Lehmann's bounds on two ¹Σg⁺ levels of two electrons on three charges 2/3 (line, R = 4 bohr)

Two electrons move in the continuum around fixed point charges: X(1), X(2) and X(3) lie on a line in that order, with spacing R, where R = 4. In atomic units Ĥ = h₁ + h₂ + 1/r₁₂, with h = −∇²/2 − (2/3)/r_X(1) − (2/3)/r_X(2) − (2/3)/r_X(3). Energies omit the Coulomb energy among the centres, 2·(4/9)/4 + (4/9)/8 ≈ 0.278. The point group is D∞h, of whose rotations about the z axis only multiples of 45° are used to sort the states. In the sector ¹Σg⁺ (totally symmetric), the levels are E₀ ≤ E₁ ≤ …, with each multiplet counted once. Enclose the lowest few together.

Energy bounds are rounded outwards (lower ones and ρ down, upper ones up), and certified gaps are rounded up. The height above E₀ and its percentage come from the printed bounds.

The states of h below −0.092 are counted by the eigenvalues above 1 of its Birman–Schwinger kernel. Expanding that in 1518 Sturmians, with a bound on the rest, shows that eigenvalue number 32 is at most 0.965, so there are only 31: 6×σg + 5×σu + 4×πu + 2×πg + 2×δg + δu + φu. Gaussian orbitals |i⟩ approximate those, and 2×πu + 2×σg + πg + 2×σu + δg more allow for correlation. Bounds on their residuals prove h ≥ Σ eᵢ|i⟩⟨i| − 0.092(1 − P), where P projects on all 43. These are the main ones used below, with their radius about the centre of charge, their mean inverse distance from each kind of centre (which shows where they sit) and their e:

orbital | √⟨r²⟩ | ⟨1/r_X(1)⟩ | ⟨1/r_X(2)⟩ | e
1σg | 2.78 | 0.29 | 0.61 | −0.5709
1σu | 4.29 | 0.42 | 0.27 | −0.4677
2σg | 4.41 | 0.39 | 0.40 | −0.3862
3σg | 6.4 | 0.18 | 0.21 | −0.2301
4σg | 9.3 | 0.15 | 0.17 | −0.1661
5σg | 12 | 0.11 | 0.12 | −0.1273

Without repulsion a configuration has its bare energy, the sum of its e. A state with an electron outside P is only known to lie above −0.5709 − 0.092 = −0.6629, a ceiling on every bound from these orbitals. Bazley's projection restores part of the repulsion: by Cauchy–Schwarz, 1/r₁₂ is at least the operator that is (Q r₁₂ Q)⁻¹ on a set Q of configurations and 0 elsewhere, so that replacement lowers every level.

Alone in Q, a configuration is lifted by 1/⟨r₁₂⟩, which is less than its true ⟨1/r₁₂⟩, while the others stay at their bare energies. The lowest few are:

sector | configuration | bare | ⟨r₁₂⟩ | bare + 1/⟨r₁₂⟩ | ⟨1/r₁₂⟩
¹Σg⁺ | (1σg)² | −0.5709 − 0.5709 = −1.1418 | 3.529 | −0.86 | 0.385
¹Σg⁺ | 1σg 2σg | −0.5709 − 0.3862 = −0.9571 | 4.467 | −0.73 | 0.361
¹Σg⁺ | (1σu)² | −0.4677 − 0.4677 = −0.9354 | 5.321 | −0.75 | 0.300
¹Σg⁺ | 1σg 3σg | −0.5709 − 0.2301 = −0.8010 | 6.527 | −0.65 | 0.198
¹Σg⁺ | (2σg)² | −0.3862 − 0.3862 = −0.7724 | 5.454 | −0.59 | 0.288
¹Σg⁺ | 1σg 4σg | −0.5709 − 0.1661 = −0.7370 | 9.075 | −0.63 | 0.152
¹Σg⁺ | 1σg 5σg | −0.5709 − 0.1273 = −0.6982 | 11.51 | −0.61 | 0.112

That projection supplies a ρ ≤ Eₙ. Take the lowest n Ritz functions ψ of K correlated Gaussians, with upper bounds λ and residuals r = (Ĥ − λ)ψ. If their matrix of (Ĥ − x)(Ĥ − ρ) has k negative eigenvalues, then at least k levels lie between x and ρ, so Eₙ₋ₖ > x. That is Lehmann's bound. Even with half its kinetic energy, h is certified to stay above −0.83. So with T the electrons' kinetic energy and any s > 0, Ĥ + c ≥ (T + s)/2 for c = 1.66 + s/2. Dividing the product by Ĥ + c gives a weighted bound, in which (ρ + c)μ takes the place of ‖r‖² when x is near λ, for a certified μ ≥ 2⟨r|(T + s)⁻¹|r⟩. For comparison, "one by one" estimates the gap from applying that to single functions from the top down, each taking as its ρ the better of the result for the level above and Bazley's bound on it.

¹Σg⁺ has 8·9/2 (σg⊗σg) + 7·8/2 (σu⊗σu) + 6·7/2 (πu⊗πu) + 3·4/2 (πg⊗πg) + 3·4/2 (δg⊗δg) + 1·2/2 (δu⊗δu) + 1·2/2 (φu⊗φu) = 99 configurations. With Q made from the lowest orbitals:

orbitals | size of Q | E₀ ≥ | E₁ ≥ | E₂ ≥
1 | 1 | −0.9571 | −0.9354 | −0.8584
2 | 2 | −0.9571 | −0.8655 | −0.8010
3 | 4 | −0.8775 | −0.8010 | −0.7430
5 | 5 | −0.8766 | −0.8010 | −0.7423
8 | 9 | −0.8759 | −0.7433 | −0.7370
12 | 16 | −0.8759 | −0.7414 | −0.6982
18 | 29 | −0.8754 | −0.7406 | −0.6690
31 | 54 | −0.8753 | −0.7397 | ceiling
37 | 75 | −0.8744 | −0.7374 | ceiling
43 | 99 | −0.8735 | −0.7358 | ceiling

Take n = 2, ρ = −0.663, s = 0.5 and c = 1.91. In brackets is each Ritz value's gap to its weighted lower bound, with both rounded outwards:

K | λ₀ | λ₁ | seconds
8 | −0.8641 (0.1312) | −0.722 (0.192) | 0.1
16 | −0.8695 (0.0268) | −0.7294 (0.0794) | 0.3
32 | −0.8710 (0.0042) | −0.7315 (0.0140) | 0.6
64 | −0.87133 (0.00050) | −0.7318 (0.0023) | 2.0
128 | −0.871366 (0.000046) | −0.73186 (0.00020) | 7.2
256 | −0.8713690 (0.0000050) | −0.731864 (0.000025) | 29

At K = 256, the certified gaps compare with the estimates from the matrix's diagonal alone:

level | ‖r‖²/(ρ − λ) | unweighted gap | μ(ρ + c)/(ρ − λ) | weighted gap | one by one
E₀ | 0.00202/0.2083690 ≈ 0.0097 | 0.0097 | 8.09×10⁻⁷·1.247/0.2083690 ≈ 4.8×10⁻⁶ | 0.0000050 | 6.8×10⁻⁶
E₁ | 0.00213/0.068864 ≈ 0.031 | 0.032 | 1.33×10⁻⁶·1.247/0.068864 ≈ 2.4×10⁻⁵ | 0.000025 | 2.4×10⁻⁵

level | leading configurations (uncertified) | best enclosure | height above E₀
E₀ | (1σg)² 61%, 1σg 2σg 20% | [−0.8713740, −0.8713690] | —
E₁ | (1σu)² 40%, (1σg)² 22% | [−0.731889, −0.731864] | [0.1394800, 0.1395100] (±0.011%)